Sums of squares for the gap of a 5-state chain with a matrix-product ground state

On an infinite chain with the states |0⟩, |1⟩, |2⟩, |3⟩, |4⟩, Ω has amplitudes ⋯A(s₁)A(s₂)⋯, where
A(0) = [[1,0,0], [0,1,−1], [0,1,0]]
A(1) = [[0,0,0], [0,1,0], [0,1,−1]]
A(2) = [[0,0,0], [0,1,−1], [0,0,0]]
A(3) = [[0,1,0], [0,0,0], [0,0,0]]
A(4) = [[0,0,1], [−1,0,0], [1,0,0]]
In H = Σhᵢ, each h projects 2 adjacent sites on the kernel of their density matrix in Ω. Bound the bulk gap Δ.

All bounds are rounded outwards (lower ones down, upper ones up). The percentage width comes from the printed bounds.

The entries of A(s₁)A(s₂) give the 2-site states that occur in Ω:
(1,1): |00⟩ − |34⟩ + |44⟩
(1,2): |03⟩ + |30⟩ + |31⟩ + |32⟩ + |40⟩ + |41⟩
(1,3): |04⟩ − |30⟩ − |32⟩ − |41⟩
(2,1): −2|04⟩ − |14⟩ − 2|24⟩ − |40⟩
(2,2): |02⟩ + |10⟩ + |11⟩ + |12⟩ + |22⟩ − |43⟩
(2,3): −|00⟩ + |01⟩ − |02⟩ − |10⟩ − |12⟩ − |20⟩ + |21⟩ − |22⟩ − |44⟩
(3,1): −|04⟩ − 2|14⟩ + |40⟩
(3,2): |00⟩ + |01⟩ + |02⟩ + |12⟩ + |43⟩
(3,3): −|00⟩ − |02⟩ − |10⟩ + |11⟩ − |12⟩ + |44⟩
They span 9 of 25 dimensions. Products of length 2 span all 3×3 matrices and 3 sites have exactly 9 zero-energy states. So on any longer stretch those differ only by their end indices, and Ω is the infinite chain's only one. The range of h, split into the parts P that it does not mix, is the orthogonal complement, spanned by these vectors:
P₁: |13⟩; |23⟩; |33⟩; |42⟩
P₂: |02⟩ − |12⟩; |20⟩ + |21⟩; |00⟩ − |10⟩ + |34⟩ − |43⟩; |01⟩ − |02⟩ + |10⟩ + |20⟩; |00⟩ − |02⟩ + |11⟩ + |20⟩ − |44⟩; |10⟩ − |12⟩ − |20⟩ + |22⟩ + |43⟩; |00⟩ − |01⟩ + |11⟩ − |20⟩ − |22⟩ + |34⟩
P₃: |03⟩ − |31⟩; |30⟩ − |32⟩; |30⟩ − |41⟩; |04⟩ − |14⟩ + |30⟩ − |40⟩; 2|03⟩ − 2|04⟩ + 3|24⟩ + 2|31⟩ − |32⟩ − 2|40⟩ − |41⟩

The transfer map E(X) = ΣA(s)XA(s)ᵀ is [[1,1,0,0,1], [1,3,−2,−2,2], [−1,2,−1,−1,0], [−1,2,−1,−1,0], [1,2,−1,−1,1]] on X₁₁,X₂₂,X₂₃,X₃₂,X₃₃ and [[1,−1,0,−1], [1,0,0,1], [0,−1,1,−1], [0,1,1,0]] on X₁₂,X₁₃,X₂₁,X₃₁. From (x + 1)x(x − 1)(x − 4)(x² − 2x + 3)(x³ + x² + 3x + 1) = 0 its top eigenvalue is λ = 4, with left eigenvector L = [[2,0,0], [0,2,−1], [0,−1,2]] and right R = [[26,0,0], [0,46,11], [0,11,32]]. The next in modulus is 1.73e^(±0.30πi), so the correlation length is 1.19.

One site has density matrix [[186,38,77,0,0], [38,134,14,0,0], [77,14,112,0,0], [0,0,0,92,22], [0,0,0,22,220]]/744. A single mode Σₓe^(ikx)(Oₓ − ⟨O⟩)Ω is orthogonal to Ω, so Δ is at most its energy f/S, where f and S are the Fourier sums over all x of ⟨O₀†HOₓ⟩ and of the connected Cₓ = ⟨O₀†Oₓ⟩. Cₓ and S come from unrounded values. The 9 best distinct bounds from the |s⟩⟨t|, with k the best multiple of π/2 or π/3 for each O:
O | ⟨O⟩ | C₀, C₁, C₂ | f | k | S | Δ ≤
|0⟩⟨1| | 19/372 | 0.177, −0.0251, −0.00236 | 0.1881 − 0.01052 cos k | 2π/3 | 0.2123 | 0.911
|0⟩⟨3| | 0 | 23/186, 35/1488, −11/5952 | 0.105 + 0.0121 cos k | π/3 | 0.159 | 0.699
|0⟩⟨4| | 0 | 55/186, 25/744, −35/11904 | 0.3165 + 0.0006277 cos k | π/3 | 0.3498 | 0.906
|1⟩⟨2| | 7/372 | 0.150, −0.00741, −0.00212 | 0.125 − 0.00202 cos k | π | 0.163 | 0.780
|2⟩⟨2| | 14/93 | 0.128, 0.0150, −0.0133 | 0.142 + 0.0400 cos k | π/2 | 0.161 | 0.882
|3⟩⟨3| | 23/186 | 0.108, −0.0153, −0.00756 | 0.1156 − 0.02578 cos k | 2π/3 | 0.1393 | 0.923
|4⟩⟨0| | 0 | 1/4, 25/744, −35/11904 | 0.2413 − 0.01164 cos k | π/3 | 0.3041 | 0.775
|4⟩⟨2| | 0 | 14/93, 0, 0 | 0.1216 − (14/4061) cos k | π/3 | 0.1570 | 0.764
|4⟩⟨4| | 55/186 | 0.208, −0.00545, −0.0179 | 0.1972 − 0.006681 cos k | π/2 | 0.2496 | 0.791
Optimizing a plane wave of one tensor B that replaces the A's on 1, 2, 3 sites (36, 180, 900 parameters, 7 s) gives Δ ≤ 0.163, 0.148, 0.142 at k = 7π/24, 13π/48, 7π/12.

Lower bounds. Let εₘ be the least nonzero level of m consecutive terms with open ends. Terms more than 1 apart commute, so their products are ≥ 0, and ‖h‖ ≤ 1. Squaring the block and adding its translates, as Knabe did, then gives Δ ≥ (mεₘ − 1)/(m − 1), which no length below makes positive. More flexibly, a semidefinite program makes Σᵢⱼhᵢhⱼ/(m − |i − j|) − γΣhᵢ/m + Y⊗1 − 1⊗Y ≥ 0 on the block, where Y acts on the excited states of m − 1 terms, within each class of strings that they connect. Over all translates Y cancels and only distant products are missing, so H² ≥ γH and Δ ≥ γ.
m | largest matrix | εₘ ≥ | unknowns in Y | γ | seconds
2 | 61 | 0.0754 | 47 | fails (≈ −0.41) | 0.1
3 | 312 | 0.1148 | 3197 | 0.0840 | 15

What mattered at m = 3. Each version of that inequality is limited by a worst block state (uncertified), whose products at distance 0, 1, … add up to about the best γ, in units of its energy. With Y = 0 it has 30, 52, 18% of its energy on successive terms, whereas Y forces equal shares.
version | % of its energy in the leading parts of h | products by distance | γ
Y = 0 | P₂: 52, P₃: 29, P₁: 19 | 1.000, −1.339, 0.055 | none
no products beyond distance 1 | P₂: 48, P₃: 34, P₁: 18 | 1.000, −1.112 | none
full | P₂: 50, P₃: 33, P₁: 17 | 1.0000, −0.9907, 0.0748 | 0.0840
The best trial state puts 8, 58, 34% of its energy in P₁, P₂, P₃.

So 0.0840 ≤ Δ ≤ 0.142, a width of 41% of the upper bound. A ring of 6 sites has gap 0.150 (uncertified), but these bounds are for the infinite chain.